Forces and potentials from energy bounds for ¹Σ⁺ and ³Σ⁺ in He₂H₂⁴⁺ (line with spacings R, 2R and R, R = 1.5 bohr)

Two electrons move in the continuum around fixed nuclei: He(1), H(1), He(2) and H(2) lie on a line in that order, with spacings R, 2R and R, where R = 1.5. In atomic units Ĥ = h₁ + h₂ + 1/r₁₂, with h = −∇²/2 − 2/r_He(1) − 1/r_H(1) − 2/r_He(2) − 1/r_H(2). Energies omit the nuclear repulsion, 2·2/1.5 + 2/3 + 1/4.5 + 4/4.5 + 2/6 ≈ 4.778. The point group is C∞v, of whose rotations about the z axis only multiples of 45° are used to sort the states. In each of the sectors ¹Σ⁺ (totally symmetric) and ³Σ⁺, the levels are E₀ ≤ E₁ ≤ …, with each multiplet counted once. What does an enclosure of E₀ prove about the exact state?

Bounds are rounded outwards (lower ones and ρ down, upper ones up), and the factor 2λ + 2c − s is rounded up. Relative widths come from the printed numbers.

Certified lower bounds on the levels of h include −3.457 (1σ), −3.339 (2σ) and −2.283 (3σ). Their sums bound the levels of Ĥ, as the repulsion is positive. Bazley's projection, 1/r₁₂ ≥ (Q r₁₂ Q)⁻¹ with Q spanned by the pairs of 35 orbitals, restores part of it:

sector | some low configurations without repulsion | Bazley's E₀ ≥ | Bazley's E₁ ≥
¹Σ⁺ | (1σ)² −6.914, 1σ 2σ −6.796, (2σ)² −6.678 | −6.567 | −5.907
³Σ⁺ | 1σ 2σ −6.796, 1σ 3σ −5.740, 2σ 3σ −5.622 | −6.567 | −5.403

A normalized ψ of K correlated Gaussians has λ = ⟨Ĥ⟩ and r = (Ĥ − λ)ψ. Even with half its kinetic energy, h is certified to stay above −6.9. So with T the electrons' kinetic energy and any s > 0, Ĥ + c ≥ (T + s)/2 for c = 13.8 + s/2. Given ρ ≤ E₁ and μ ≥ ⟨r|(Ĥ + c)⁻¹|r⟩, the weighted Temple inequality bounds λ − E₀ by ε = μ(ρ + c)/(ρ − λ). Where Bazley's bound on E₀ is closer, ε is the distance to that. The part χ of ψ orthogonal to the exact state lies above ρ and has ⟨χ|Ĥ − E₀|χ⟩ ≤ ε, so ‖χ‖² ≤ b = ε/(ρ − λ) and ⟨χ|T|χ⟩ ≤ τ = 2ε + (2λ + 2c − s)b. By hydrogen's inequality ⟨χ|1/r|χ⟩ ≤ ‖χ‖‖∇χ‖, its 1/r₁₂ is at most √(bτ), and its Σ1/r over both electrons twice that. For an operator A ≥ 0, √⟨A⟩ obeys the triangle inequality, so the exact mean lies between the two values (√⟨ψ|A|ψ⟩ ± √⟨χ|A|χ⟩)², once the larger is divided by 1 − b. Each step is rounded outwards, with μ covering the rounding of λ, and each ± has one more unit in its last digit for the rounding of the root before it.

¹Σ⁺ has ρ = −5.907, s = 2 and c = 14.8. Some smaller bases give:

K | λ | μ | ε | b | τ | √(T in ψ) ± √τ | exact T
32 | −6.5562 | 0.00265 | 0.0108 | 0.0167 | 0.264 | 1.982 ± 0.515 | [2.1, 6.4]
64 | −6.55722 | 0.000374 | 0.00512 | 0.00788 | 0.125 | 1.981 ± 0.355 | [2.6, 5.6]
128 | −6.557360 | 3.68×10⁻⁵ | 0.000504 | 0.000775 | 0.0123 | 1.981 ± 0.112 | [3.49, 4.39]

At K = 256 (23 s), λ = −6.5573725 and μ = 2.95×10⁻⁶. Rounding up, ε = 0.0000404, b = 0.0000404/0.6503725 = 6.22×10⁻⁵, τ = 2·0.0000404 + 14.49·6.22×10⁻⁵ = 0.000983 and √(bτ) = 0.000248.

A | mean in ψ | its root ± √(bound in χ) | exact mean | relative width
T | 3.92495 | 1.9811 ± 0.0315 | [3.80, 4.06] | 6.6%
1/r₁₂ | 0.22920 | 0.4787 ± 0.0159 | [0.214, 0.245] | 14%
Σ1/r_He(1) | 2.14450 | 1.4644 ± 0.0224 | [2.07, 2.22] | 7.0%
Σ1/r_H(1) | 1.09762 | 1.0477 ± 0.0224 | [1.051, 1.146] | 8.7%
Σ1/r_He(2) | 2.21560 | 1.4885 ± 0.0224 | [2.14, 2.29] | 6.8%
Σ1/r_H(2) | 0.89370 | 0.9454 ± 0.0224 | [0.851, 0.937] | 9.6%

³Σ⁺ has ρ = −5.403, s = 5 and c = 16.3. Some smaller bases give:

K | λ | μ | ε | b | τ | √(T in ψ) ± √τ | exact T
32 | −6.5560 | 0.00227 | 0.0110 | 0.00955 | 0.161 | 1.982 ± 0.403 | [2.4, 5.8]
64 | −6.55707 | 0.000257 | 0.00243 | 0.00211 | 0.0355 | 1.982 ± 0.190 | [3.2, 4.8]
128 | −6.557179 | 2.41×10⁻⁵ | 0.000228 | 0.000198 | 0.00333 | 1.9817 ± 0.0579 | [3.70, 4.17]

At K = 256 (22 s), λ = −6.5571887 and μ = 2.17×10⁻⁶. Rounding up, ε = 0.0000205, b = 0.0000205/1.1541887 = 1.78×10⁻⁵, τ = 2·0.0000205 + 14.49·1.78×10⁻⁵ = 0.000299 and √(bτ) = 7.30×10⁻⁵.

A | mean in ψ | its root ± √(bound in χ) | exact mean | relative width
T | 3.92730 | 1.9817 ± 0.0174 | [3.85, 4.00] | 3.8%
1/r₁₂ | 0.228973 | 0.47851 ± 0.00856 | [0.220, 0.238] | 7.9%
Σ1/r_He(1) | 2.14530 | 1.4647 ± 0.0122 | [2.109, 2.182] | 3.4%
Σ1/r_H(1) | 1.09725 | 1.0475 ± 0.0122 | [1.071, 1.123] | 4.7%
Σ1/r_He(2) | 2.21590 | 1.4886 ± 0.0122 | [2.179, 2.253] | 3.3%
Σ1/r_H(2) | 0.89380 | 0.9454 ± 0.0122 | [0.870, 0.918] | 5.4%

The total energy E is E₀ ∈ [λ − ε, λ] plus the centres' own [4.7777, 4.7778]. The virial theorem gives the force on a uniform stretch, −R dE/dR = E + ⟨T⟩:

state | E | E + ⟨T⟩ | dE/dR | the frame tends to
¹Σ⁺ | [−1.7798, −1.7795] | [2.0202, 2.2805] | [−1.53, −1.34] | expand
³Σ⁺ | [−1.7796, −1.7793] | [2.0704, 2.2207] | [−1.49, −1.38] | expand

The exact means are ordered (with overlapping ones in braces) as follows.
T: {¹Σ⁺, ³Σ⁺}
1/r₁₂: {¹Σ⁺, ³Σ⁺}
Σ1/r_He(1): {¹Σ⁺, ³Σ⁺}
Σ1/r_H(1): {¹Σ⁺, ³Σ⁺}
Σ1/r_He(2): {¹Σ⁺, ³Σ⁺}
Σ1/r_H(2): {¹Σ⁺, ³Σ⁺}